Enclosing the natural occupation numbers of H₃CBe⁺

H₃CBe⁺ has C–Be in that order along the threefold axis z, and one H in the yz plane. It has C–H = 1.11 Å, C–Be = 1.65 Å and ∠HCBe = 110°. Ĥ is the Coulomb Hamiltonian of 6 electrons (6 more are frozen) in 10 orbitals: 1e⁴ 4a₁² of Hartree–Fock (RHF) in cc-pVDZ, and the 7 virtual combinations closest to the ANO-RCC-MB space. Its rounded integrals define a finite-basis problem, not the continuum one. Energies are in mEh, with totals counted from E(RHF) = −53.922 Eh. The Fock levels are 1e −746 (57% on C), 4a₁ −674 (60% on C), 5a₁ −259 (94% on Be), 2e −134 (95% on Be), 6a₁ 248 (47% on Be), 3e 428 (56% on H) and 7a₁ 469 (45% on H). Percentages are uncertified weights of orbitals on sets of like atoms and, below, of vectors in excitations i → a of the RHF determinant (only the largest are listed).

ψ is the lowest of 2528 ¹A′ states (in Cs), and n₁ ≥ … ≥ n₁₀ are the eigenvalues of its spin-summed one-electron density matrix. Given sharp floors L under its energy and β under the next level, bound them from the energies E and occupations of trial states φ: configuration interaction truncated by excitation rank. Bounds are rounded outwards. Widths are taken from the printed bounds; other table entries, intermediate steps and diagnostics use unrounded values.

As an exception, sums of occupations come from their rounded bounds. The margin (±) from Weyl's inequality is rounded up.

The second ¹A′ level (88% 4a₁ → 5a₁), rounded down, is β = 106. A verified Cholesky factorization of Ĥ − β plus a rank-one term proves that only ψ lies below it (this step needs the whole matrix, and is not timed below). A converged Temple bound gives L ≈ −56.2752. By Eckart, the angle between φ and ψ has sin²θ ≤ (E − L)/(β − L). Half of any orbital's occupation is a probability, sin²α, and no measurement separates two states by more than their angle, so α moves by at most θ. By min–max this holds for each n_k.

CISDT lies 1.3146 above L, so θ ≤ arcsin √(1.3146/162.275) ≈ 0.09013. Its n₄ = 0.0255 has α = 0.1131, so ψ's lies between 2 sin²(0.1131 − θ) and 2 sin²(0.1131 + θ), in [0.001, 0.082]. Its n₃ = 1.9644 has α = 1.4370, so ψ's lies between 2 sin²(1.4370 − θ) and 2 sin²(1.4370 + θ), in [1.901, 1.997]. Weyl's inequality with the trace distance gives only n₄ = 0.0255 ± 0.181, which does not even prove it positive. The last column divides by the uncertified true n₄ = 0.0279.
φ | dimension | ms to find φ | E − L | θ ≤ | true θ (uncertified) | n₃ of φ | of ψ | n₄ of φ | of ψ | width/n₄
RHF | 1 | <0.1 | 56.3 | 0.630 | 0.22 | 2 | [1.306, 2] | 0 | [0, 0.694] | 25
CISD | 136 | 0.9 | 2.16 | 0.116 | 0.035 | 1.9674 | [1.883, 2] | 0.0236 | [0, 0.100] | 3.6
CISDT | 604 | 21 | 1.31 | 0.0902 | 0.023 | 1.9644 | [1.901, 1.997] | 0.0255 | [0.001, 0.082] | 2.9
CISDTQ | 1528 | 310 | 0.0273 | 0.0130 | 0.0029 | 1.9614 | [1.953, 1.969] | 0.0279 | [0.022, 0.035] | 0.47
CISDTQ5 | 2268 | 1200 | 0.00553 | 0.00584 | 0.0012 | 1.9613 | [1.9580, 1.9645] | 0.0279 | [0.0252, 0.0308] | 0.20

With CISDTQ5's θ ≤ 0.00584:
occupation | φ's natural orbital | in φ | α | in ψ
n₁, n₂ | 100% 1e | 1.9766 | 1.4625 | [1.9740, 1.9791]
n₃ | 100% 4a₁ | 1.9613 | 1.4313 | [1.9580, 1.9645]
n₄ | 56% 5a₁ | 0.0279 | 0.1184 | [0.0252, 0.0308]
n₅, n₆ | 97% 3e | 0.0170 | 0.0924 | [0.0149, 0.0193]
n₇ | 66% 7a₁ | 0.0076 | 0.0615 | [0.0062, 0.0091]
n₈, n₉ | 97% 2e | 0.0076 | 0.0615 | [0.0061, 0.0091]
n₁₀ | 56% 6a₁ | 0.0008 | 0.0195 | [0.00037, 0.00129]

The weak occupations, from n₄ on, add up to [0.073, 0.098], while 6 less the others gives [0.077, 0.094]. Between 0.02 and 1.98, a common rule for choosing active orbitals, lie n₁ to n₄, and provably no others. Lowering L by 0.1 would widen n₄ to [0.017, 0.042], by 1 to [0.003, 0.077] and by 10 to [0, 0.251].

Varying C–Be, with new orbitals, CISDTQ5 gives:
C–Be | E − L | β − L | θ ≤ | n₃ of φ | of ψ | n₄ of φ | of ψ
1.40 Å | 0.00386 | 179 | 0.00465 | 1.9749 (4a₁) | [1.9727, 1.9770] | 0.0174 (3e) | [0.0157, 0.0193]
1.65 Å | 0.00553 | 162 | 0.00584 | 1.9613 (4a₁) | [1.9580, 1.9645] | 0.0279 (5a₁) | [0.0252, 0.0308]
1.90 Å | 0.00886 | 148 | 0.00774 | 1.9342 (4a₁) | [1.928, 1.940] | 0.0521 (5a₁) | [0.0472, 0.0572]
2.20 Å | 0.0145 | 140 | 0.0102 | 1.8852 (4a₁) | [1.875, 1.895] | 0.0956 (5a₁) | [0.087, 0.105]
2.60 Å | 0.0213 | 140 | 0.0124 | 1.8212 (4a₁) | [1.806, 1.836] | 0.1515 (5a₁) | [0.138, 0.165]

So n₄ rises at each step from 1.40 Å to 2.60 Å.